Casimir bounds for V₁₁ as a ring of 10 with one edge capped

All 11 sites are V⁴⁺ (s = 1/2). H = Σ J Sᵢ·Sⱼ over 12 bonds (model values, cm⁻¹):
J = 100 on 1–2, 1–10, 2–3, 3–4, 4–5, 5–6, 6–7, 7–8, 8–9, 9–10
J = 20 on 1–11, 2–11
Bound E₀, the lowest of its 2048 energies, by splitting H into solvable pieces.

Bounds are rounded outwards (lower ones down, upper ones up). Gaps, the slack and its shares come from the printed numbers.

If H is a sum of pieces, E₀ is at least the sum of their lowest eigenvalues. S(A) sums the spins on the sites A, so S(A)² = Σ s(s+1) + 2Σ Sᵢ·Sⱼ. Two such spins of sizes a and b, coupled to c (written a ⊗ b → c), have S(A)·S(B) = [c(c+1) − a(a+1) − b(b+1)]/2. Images are under (1 2)(3 10)(4 9)(5 8)(6 7).

Minimizing each bond, E₀ ≥ −10×100×(1/2)×(1/2 + 1) − 2×20×(1/2)×(1/2 + 1) = −780. That would need S₁·S(2,10,11) = −3×0.75 = −2.25, below its minimum −1.25.

A star is a site with some of its neighbours. A linear program shares the couplings among stars:
  20 S₁·S(2,10,11) ≥ −20×(1/2)×(3/2 + 1) = −25; likewise S₂·S(1,3,11)
  30 S₁·S(2,10) ≥ −30×(1/2)×(1 + 1) = −30; likewise S₂·S(1,3)
  50 S₃·S(2,4) ≥ −50×(1/2)×(1 + 1) = −50; likewise S₁₀·S(1,9)
  50 S₄·S(3,5) ≥ −50×(1/2)×(1 + 1) = −50; likewise S₉·S(8,10)
  50 S₅·S(4,6) ≥ −50×(1/2)×(1 + 1) = −50; likewise S₈·S(7,9)
  50 S₆·S(5,7) ≥ −50×(1/2)×(1 + 1) = −50; likewise S₇·S(6,8)
Pairs in several pieces get their full J: 2×30 + 2×20 = 100 on 1–2; 50 + 30 + 20 = 100 on 1–10; 2×50 = 100 on 3–4, 4–5, 5–6, 6–7 (and pairs equivalent by symmetry). So E₀ ≥ −2×25 − 2×30 − 2×50 − 2×50 − 2×50 − 2×50 = −510. Triangles such as S(1,2,11)² gain nothing.

Any state's mean energy bounds E₀ from above. A collinear state with 2, 4, 6, 8, 10 down frustrates 1–11 and gives −10×25 − 5 + 5 = −250. In a coupled state Sᵢ acts as gᵢS(A) (projection theorem), with g = 1 at first. Joining A to B adds the energy K times the product S(A)·S(B), where K = Σ J gᵢgⱼ over the bonds between them:
  Align S(1,9) to 1: g = 1/2.
  Align S(2,4) to 1: g = 1/2.
  S(1,9) with S₁₀, 1 ⊗ 1/2 → 1/2: product (0.75 − 2 − 0.75)/2 = −1, K = 2×100×(1/2) = 100, energy −100; g scales by (2 − 1)/0.75 = 4/3 and −1/3.
  S(1,9,10) with S₇, 1/2 ⊗ 1/2 → 1: product (2 − 0.75 − 0.75)/2 = 0.25, K = 0, energy 0; g scales by 1/2 and 1/2.
  S(2,4) with S₃, 1 ⊗ 1/2 → 1/2: product (0.75 − 2 − 0.75)/2 = −1, K = 2×100×(1/2) = 100, energy −100; g scales by (2 − 1)/0.75 = 4/3 and −1/3.
  S(1,7,9,10) with S₈, 1 ⊗ 1/2 → 1/2: product (0.75 − 2 − 0.75)/2 = −1, K = 100×(1/2) + 100×(1/3) = 250/3, energy −250/3; g scales by (2 − 1)/0.75 = 4/3 and −1/3.
  S(1,7,8,9,10) with S₅, 1/2 ⊗ 1/2 → 1: product (2 − 0.75 − 0.75)/2 = 0.25, K = 0, energy 0; g scales by 1/2 and 1/2.
  S(1,5,7,8,9,10) with S₆, 1 ⊗ 1/2 → 1/2: product (0.75 − 2 − 0.75)/2 = −1, K = 100×(1/2) + 100×(1/3) = 250/3, energy −250/3; g scales by (2 − 1)/0.75 = 4/3 and −1/3.
  S(1,5…10) with S(2,3,4), 1/2 ⊗ 1/2 → 0: product (0 − 0.75 − 0.75)/2 = −0.75, K = 100×(8/27)×(2/3) + 100×(2/3)×(2/3) = 5200/81, energy −1300/27.
So E₀ ≤ −2×100 − 2×250/3 − 1300/27 = −11200/27, with S = 1/2 carried by S₁₁.

method | certified E₀ | relative gap to −452.00
12 bonds | ≥ −780.00 | 73%
+ 17 stars | ≥ −510.00 | 13%
+ 1 triangle | ≥ −510.00 | 13%
+ mixtures of S(A)², S(B)², S(A)·S(B) on pairs, ≤ 6 connected sites, stars or bicliques (<0.1 s) | ≥ −504.01 | 12%
SDP, ⟨O†O⟩ ≥ 0 for O linear in the spins (30 moments, <0.1 s) | ≥ −751.35 | 66%
SDP, O quadratic (540 moments, 0.4 s) | ≥ −452.62 | 0.14%
collinear | ≤ −250.00 | 45%
coupled | ≤ −414.81 | 8.2%
diagonalization (blocks ≤ 165, <0.1 s) | −452.01 to −452.00 | 0

Uncertified ⟨Sᵢ·Sⱼ⟩, averaged over images, in the ground state (coupled state in brackets): −0.444 (−0.148) on 1–2, −0.455 (−0.500) on 1–10, −0.024 (0.000) on 1–11, −0.448 (−0.500) on 3–4, −0.454 (−0.333) on 4–5, −0.449 (−0.500) on 5–6, −0.454 (−0.333) on 6–7. The last split's slack, −452 + 510 = 58, divides among its pieces by how far their means in that state (from unrounded correlations) exceed their minima:
piece | mean | minimum | share with images
20 S₁·S(2,10,11) | −18.5 | −25 | 22%
50 S₄·S(3,5) | −45.1 | −50 | 17%
50 S₆·S(5,7) | −45.1 | −50 | 17%
50 S₃·S(2,4) | −45.2 | −50 | 17%
50 S₅·S(4,6) | −45.2 | −50 | 17%
30 S₁·S(2,10) | −27.0 | −30 | 10%

Diagonalization finds S = 1/2 for the ground state. It puts other total spins, led by 3/2, above −407.56, so at least 44.44 cm⁻¹ higher.